Quantum Max Cut on a graph with 14 vertices and 28 edges

On 14 qubits, hᵢⱼ = (1 − SWAPᵢⱼ)/2 projects on a singlet. Bound the top eigenvalue λ of Σ hᵢⱼ over the 28 edges 1–2, 1–3, 1–7, 2–3, 2–11, 3–4, 3–7, 3–13, 4–5, 4–6, 4–7, 4–9, 5–6, 5–11, 6–7, 7–8, 7–9, 7–13, 7–14, 8–9, 8–10, 9–10, 9–13, 10–11, 11–12, 12–13, 12–14, 13–14.

Bounds are rounded outwards (lower ones down, upper ones up). Percentages come from the printed bounds, and the share of λ that the matching achieves is rounded down.

Any state's score bounds λ from below. A maximum cut, {1,4,6,8,11,13,14} | {2,3,5,7,9,10,12}, misses 2–3, 3–7, 4–6, 7–9, 9–10, 13–14, and scores 22/2 as a product state. Singlets on the matching 1–2, 3–13, 4–9, 5–6, 7–14, 8–10, 11–12 leave 1/4 on the other edges, and score 7 + 21/4 = 12.25.

From above, a star of d edges has Σh ≤ (d+1)/2, so the positive parts of 2⟨h⟩ − 1 form a fractional matching. Its dual, yᵢ + yⱼ ≥ 1 with y = 1/2 on every vertex, gives λ ≤ (28 + 7)/2 = 17.5.

Squares of Hermitian operators are nonnegative, and expand by h² = h and {hᵢⱼ, hᵢₖ} = (hᵢⱼ + hᵢₖ − hⱼₖ)/2. Images are under the 8 symmetries generated by (4 13)(5 12)(6 14) and (1 6)(2 5)(3 4)(8 14)(9 13)(10 12).
  (2 − (h₁,₂ + h₂,₃ + h₂,₁₁))² = 4 − 2(h₁,₂ + h₂,₃ + h₂,₁₁) − 0.5(h₁,₃ + h₁,₁₁ + h₃,₁₁), weight 31, 4 images
  (7 − 4(h₃,₄ + h₃,₁₃) − 3h₃,₇)² = 49 − 26(h₃,₄ + h₃,₁₃) − 21h₃,₇ − 6(h₄,₇ + h₇,₁₃) − 8h₄,₁₃, weight 16, 4 images
  (9 − 3(h₁,₇ + h₆,₇ + h₇,₈ + h₇,₁₄) − (h₃,₇ + h₄,₇ + h₇,₉ + h₇,₁₃))² ≤ 81 − 25.5(h₁,₇ + h₆,₇ + h₇,₈ + h₇,₁₄) − 9.5(h₃,₇ + h₄,₇ + h₇,₉ + h₇,₁₃) − 1.5(h₁,₃ + h₄,₆ + h₈,₉ + h₁₃,₁₄) − 0.5(h₃,₄ + h₃,₁₃ + h₄,₉ + h₉,₁₃) (non-edges dropped), weight 33
  (5 − 2(h₂,₁₁ + h₅,₁₁ + h₁₀,₁₁ + h₁₁,₁₂))² = 25 − 10(h₂,₁₁ + h₅,₁₁ + h₁₀,₁₁ + h₁₁,₁₂) − 2(h₂,₅ + h₂,₁₀ + h₂,₁₂ + h₅,₁₀ + h₅,₁₂ + h₁₀,₁₂), weight 78
  (3 − 2(h₁,₂ + h₁,₃ + h₂,₃))² = 9 − 6(h₁,₂ + h₁,₃ + h₂,₃), weight 130, 4 images
The weighted sum is ≥ 0, with constant 4×31×4 + 4×16×49 + 33×81 + 78×25 + 4×130×9 = 12935. Dropping non-edges, each coefficient of −h should reach 842:
  1–2, 5–6, 8–10, 12–14: 31×2 + 130×6 = 842
  1–3, 4–6, 8–9, 13–14: 31×0.5 + 33×1.5 + 130×6 = 845
  1–7, 6–7, 7–8, 7–14: 33×25.5 = 841.5, short by 0.5 each
  2–3, 4–5, 9–10, 12–13: 31×2 + 130×6 = 842
  2–11, 5–11, 10–11, 11–12: 31×2 + 78×10 = 842
  3–4, 3–13, 4–9, 9–13: 2×16×26 + 33×0.5 = 848.5
  3–7, 4–7, 7–9, 7–13: 16×21 + 2×16×6 + 33×9.5 = 841.5, short by 0.5 each
Since h ≤ 1, λ ≤ (12935 + 4)/842 < 15.3670.

Diagonalization certifies 14.1876 ≤ λ ≤ 14.1877. Measured from the lower end, the stars are 23% off and these squares 8.3%. At level k of a hierarchy, a semidefinite program finds the best sum of squares of degree-k polynomials in Paulis or swaps:
  Pauli level 1 (22 moments): λ ≤ 20.3246, 43% off
  swap level 1 (493 moments, 0.2 s): λ ≤ 14.5024, 2.2% off
  Pauli level 2 (493 moments, 0.5 s): λ ≤ 14.3478, 1.1% off

Uncertified ⟨h⟩ at swap level 1 (in brackets, the top eigenstate), for one edge of each symmetry class: 0.74 (0.76) on 1–2, 0.32 (0.34) on 1–3, 0.59 (0.58) on 1–7, 0.40 (0.29) on 2–3, 0.60 (0.59) on 2–11, 0.68 (0.71) on 3–4, 0.29 (0.27) on 3–7. The relaxation puts 24.008 on the 78 pairs within {1…13}, where a total spin ≥ 1/2 allows (13 − 1)(13 + 3)/8 = 24. That constraint with its symmetry images gains almost nothing.

Total spin 7 scores 0. For each lower total spin S, the top eigenvalue, and its bound from swap level 1 with ⟨hS²⟩ = S(S+1)⟨h⟩ imposed:
  S = 6, irrep [13,1], dimension 14 − 1 = 13: x/2 ≈ 4.588, where x³ − 17x² + 84x − 112 = 0; bound 4.588
  S = 5, irrep [12,2], dimension 91 − 14 = 77: 7.454; bound 7.658
  S = 4, irrep [11,3], dimension 364 − 91 = 273: 10.072; bound 10.357
  S = 3, irrep [10,4], dimension 1001 − 364 = 637: 11.798; bound 12.216
  S = 2, irrep [9,5], dimension 2002 − 1001 = 1001: 12.985; bound 13.494
  S = 1, irrep [8,6], dimension 3003 − 2002 = 1001: 13.794; bound 14.296
  S = 0, irrep [7,7], dimension 3432 − 3003 = 429: 14.188; bound 14.465
Only S = 0 and 1 have bounds reaching λ.

By the printed squares alone, the matching achieves 12.25/15.3670 ≥ 79.7% of λ.